Quenched free energy of a disordered three-leg Ising ladder

Ising spins ± sit on an infinite three-leg ladder. A step adds a row of three, with weight x for each equal pair along a leg, u if its first two spins are equal and v if its last two are. Steps are independently of type A with (x, v) = (6, 3) or B with (x, v) = (1, 1), with probabilities 4/5 and 1/5, and u = 2 throughout. Bound γ = lim ⟨ln Z⟩/N = −βf per step.

Bounds are rounded outwards (lower ones down, upper ones up), as are the least and greatest ratios below. Gaps come from the printed numbers.

The state is the last row up to reversal of all spins, +++, ++−, +−− or +−+. From the old state (row) to the new (column), the transfer matrices are A = [1302 84 126 42; 252 434 126 42; 252 84 651 42; 252 84 126 217] and B = [4 4 2 2; 4 4 2 2; 4 4 2 2; 4 4 2 2].

By Jensen, averaging Z itself bounds γ from above: (4/5)A + (1/5)B = [5212 340 506 170; 1012 1740 506 170; 1012 340 2606 170; 1012 340 506 870]/5 has top eigenvalue 1114.3128, so γ ≤ 7.0160. Multiplying each type's matrix by some c > 0 only adds ⟨ln c⟩ to γ, but can improve this annealed bound (Morita). Annealing shifts the types' frequencies to 0.999 and 0.001, and c = (1, 103) counters that. It gives [5620 748 710 374; 1420 2148 710 374; 1420 748 2810 374; 1420 748 710 1074]/5, with eigenvalue 1294.2123, and subtracting (1/5) ln 103 leaves γ ≤ 6.2388. Such weights on runs of 2, 3 and 4 steps give 6.22998, 6.229817 and 6.2297964. From below, ln Z is convex in the entries' logarithms, so each entry may be replaced by its geometric mean: [409.3556 45.69150 55.01770 22.84575; 110.0354 169.9823 55.01770 22.84575; 110.0354 45.69150 204.6778 22.84575; 110.0354 45.69150 55.01770 84.99117] has eigenvalue 470.9605, and γ ≥ 6.1547.

End the product of matrices with the column e = (2, 1, 1, 1), which doesn't change γ. A step M after the k steps W multiplies Z by a weighted mean of the ratios of WMe's components to We's, whatever came earlier. So the mean logarithms of the least and greatest ratio bound γ.
k = 0: Ae = (2856, 1106, 1281, 931): 931 to 1428; Be = (16, 16, 16, 16): 8 to 16. So (4/5) ln 931 + (1/5) ln 8 ≤ γ ≤ (4/5) ln 1428 + (1/5) ln 16, or 5.884 ≤ γ ≤ 6.366.
k = 1: AAe = (4011924, 1400224, 1685649, 1176049): 1263.210 to 1404.736; ABe = (24864, 13664, 16464, 10864): 148/17 to 784/61; BAe = (20272, 20272, 20272, 20272): 1267; BBe = (192, 192, 192, 192): 12. The unrounded ratios give (16/25) ln(24001/19) + (4/25) ln(148/17) + (4/25) ln 1267 + (1/25) ln 12 ≤ γ ≤ (16/25) ln(47761/34) + (4/25) ln(784/61) + (4/25) ln 1267 + (1/25) ln 12, or 6.159 ≤ γ ≤ 6.290.
k = 2: AAAe = (5602929696, 1880487896, 2275375221, 1596218071): 1342.990 to 1396.570; AABe = (36051456, 14726656, 18587856, 11845456): 8.986 to 11.028; ABAe = (31502688, 17312288, 20859888, 13764688): 1267; ABBe = (298368, 163968, 197568, 130368): 12; BAAe = (27371988, 27371988, 27371988, 27371988): 1350.236 to 1350.237; BABe = (208768, 208768, 208768, 208768): 10.298 to 10.299; BBAe = (243264, 243264, 243264, 243264): 1267; BBBe = (2304, 2304, 2304, 2304): 12. The unrounded ratios give 6.208 ≤ γ ≤ 6.255.

Gaps are relative to the plain annealed bound's excess over the last row's midpoint, 0.786.
k | sequences | γ ≥ | γ ≤ | gap | time
2 | 8 | 6.208 | 6.255 | 6.0% | <0.01 s
3 | 16 | 6.222 | 6.240 | 2.3% | <0.01 s
4 | 32 | 6.2270 | 6.2336 | 0.84% | <0.01 s
5 | 64 | 6.2287 | 6.2312 | 0.32% | <0.01 s
6 | 128 | 6.22942 | 6.23031 | 0.11% | <0.01 s
7 | 256 | 6.22965 | 6.22998 | 0.042% | <0.01 s
8 | 512 | 6.22974 | 6.22987 | 0.017% | <0.01 s
10 | 2,048 | 6.229786 | 6.229802 | 0.0020% | 0.01 s
12 | 8,192 | 6.2297923 | 6.2297944 | 0.00027% | 0.04 s
14 | 32,768 | 6.22979304 | 6.22979332 | 3.6×10⁻⁵% | 0.2 s

The periodic chain AABAA grows at 6.2083 per step, below γ. Long pure stretches, with eigenvalues 1390.8897 and 12, give 6.2871, above γ.